The transverse-field Ising model on an 8-site fragment of the triangular lattice, at Γ = 1.5

With Pauli matrices on 8 sites, H = C − Γ Σ Xᵢ and C = Σ J ZᵢZⱼ over 10 bonds:
J = 1 on 1–2, 1–3, 2–3, 3–5, 3–6, 4–5, 5–6, 5–8, 6–7, 6–8
Bound the lowest energy E₀.

Bounds are rounded outwards (lower ones down, upper ones up), and the values g(b) are rounded down before they are summed. Errors come from the printed bounds.

C is least, −6, in 6 configurations, such as {1,2,5,6} down, which frustrates 1–2, 5–6. So −6 − 8×1.5 = −18 ≤ E₀ ≤ −12, the energy with every X = 1. Give each site half of its bonds' energy, of size at most ½Σ|J|. Xᵢ anticommutes with that, so E₀ ≥ −2×√(1.5² + 0.5²) − 3×√(1.5² + 1²) − 3×√(1.5² + 2²) ≥ −16.071. That ignores frustration. Sharing out only 0.8C, and bounding the rest by C's minimum, E₀ ≥ −0.2×6 − 2×√(1.5² + 0.4²) − 3×√(1.5² + 0.8²) − 3×√(1.5² + 1.6²) ≥ −15.985.

No off-diagonal element is positive, so E₀ ≥ min Hψ/ψ over configurations, for any ψ > 0 (Barta). Take ψ = r^(C/2) with r = 0.77. If flipping site i raises C by 2bᵢ, then Hψ/ψ = Σ g(bᵢ) with g(b) = −b/2 − 1.5×0.77ᵇ, which is at least −2.528 at b = 4, −1.89 at 2, −1.655 at 1, −1.5 at 0, −1.449 at −1, −1.53 at −2, −2.268 at −4. The worst configuration at each value of C:
C | configurations | down spins of the worst | Hψ/ψ
−6 | 6 | {1,2,5,6} | g(4) + 3g(2) + 2g(1) + 2g(0) ≥ −14.508
−4 | 36 | {1,2,4,5,6} | g(4) + 2g(2) + g(1) + 3g(0) + g(−1) ≥ −13.912
−2 | 68 | {1,5} | g(4) + g(2) + g(1) + 3g(0) + g(−1) + g(−2) ≥ −13.552
0 | 60 | {4,6} | g(4) + 2g(1) + 2g(0) + 3g(−2) ≥ −13.428
2 | 40 | {1,2,3,5,6} | g(2) + 2g(1) + 2g(0) + 2g(−2) + g(−4) ≥ −13.528
4 | 28 | {1,4} | g(2) + g(1) + g(0) + g(−1) + 3g(−2) + g(−4) ≥ −13.352
6 | 12 | {1} | g(2) + g(0) + 2g(−1) + 2g(−2) + 2g(−4) ≥ −13.884
8 | 4 | {4} | g(1) + g(−1) + 4g(−2) + 2g(−4) ≥ −13.76
10 | 2 | {} | 2g(−1) + 3g(−2) + 3g(−4) ≥ −14.292
So Barta's bound is E₀ ≥ −14.508.

The eigenvector certifies −13.33934 ≤ E₀ ≤ −13.33933. It has mean X ≈ 0.91, and weight ≈ 0.14 on the 6 minima of C. Optimized Barta and Rayleigh bounds, with sizes counted after symmetry, and errors from that upper end relative to the 1.33933 that it gains below −12:
  log ψ ∝ C (1 parameter): −14.479 (85%) and −13.300 (2.9%)
  a weight per bond (6 parameters): −14.013 (50%) and −13.313 (2.0%)
  + ZᵢZⱼ at distance 2 (11 parameters): −13.477 (10%) and −13.3377 (0.12%)
  + all ZᵢZⱼ (14 parameters): −13.452 (8.4%) and −13.33866 (0.050%)
  + any function of each bᵢ (18 parameters): −13.380 (3.0%) and −13.33917 (0.012%)
Minimizing ⟨H⟩ subject only to ⟨O†O⟩ ≥ 0 needs no enumeration. It gives −13.437 (7.3%; 47 moments) with O spanned by 1 and single Paulis, −13.437 (7.3%; 85 moments) with bond ZZ too and −13.3407 (0.10%; 352 moments, 0.2 s) with all bond strings.

The two simple lower bounds at other fields, each retuned, with wC shared out among the sites and the rest bounded by C's minimum:
Γ | w | anticommutation ≥ | r | Barta ≥ | E₀ ≤
0.25 | 0.15 | −7.67 | 0.492 | −6.95 | −6.49
1 | 0.55 | −12.66 | 0.704 | −11.15 | −9.88
3 | 1 | −26.39 | 0.861 | −25.49 | −24.73
10 | 1 | −80.77 | 0.9526 | −80.52 | −80.23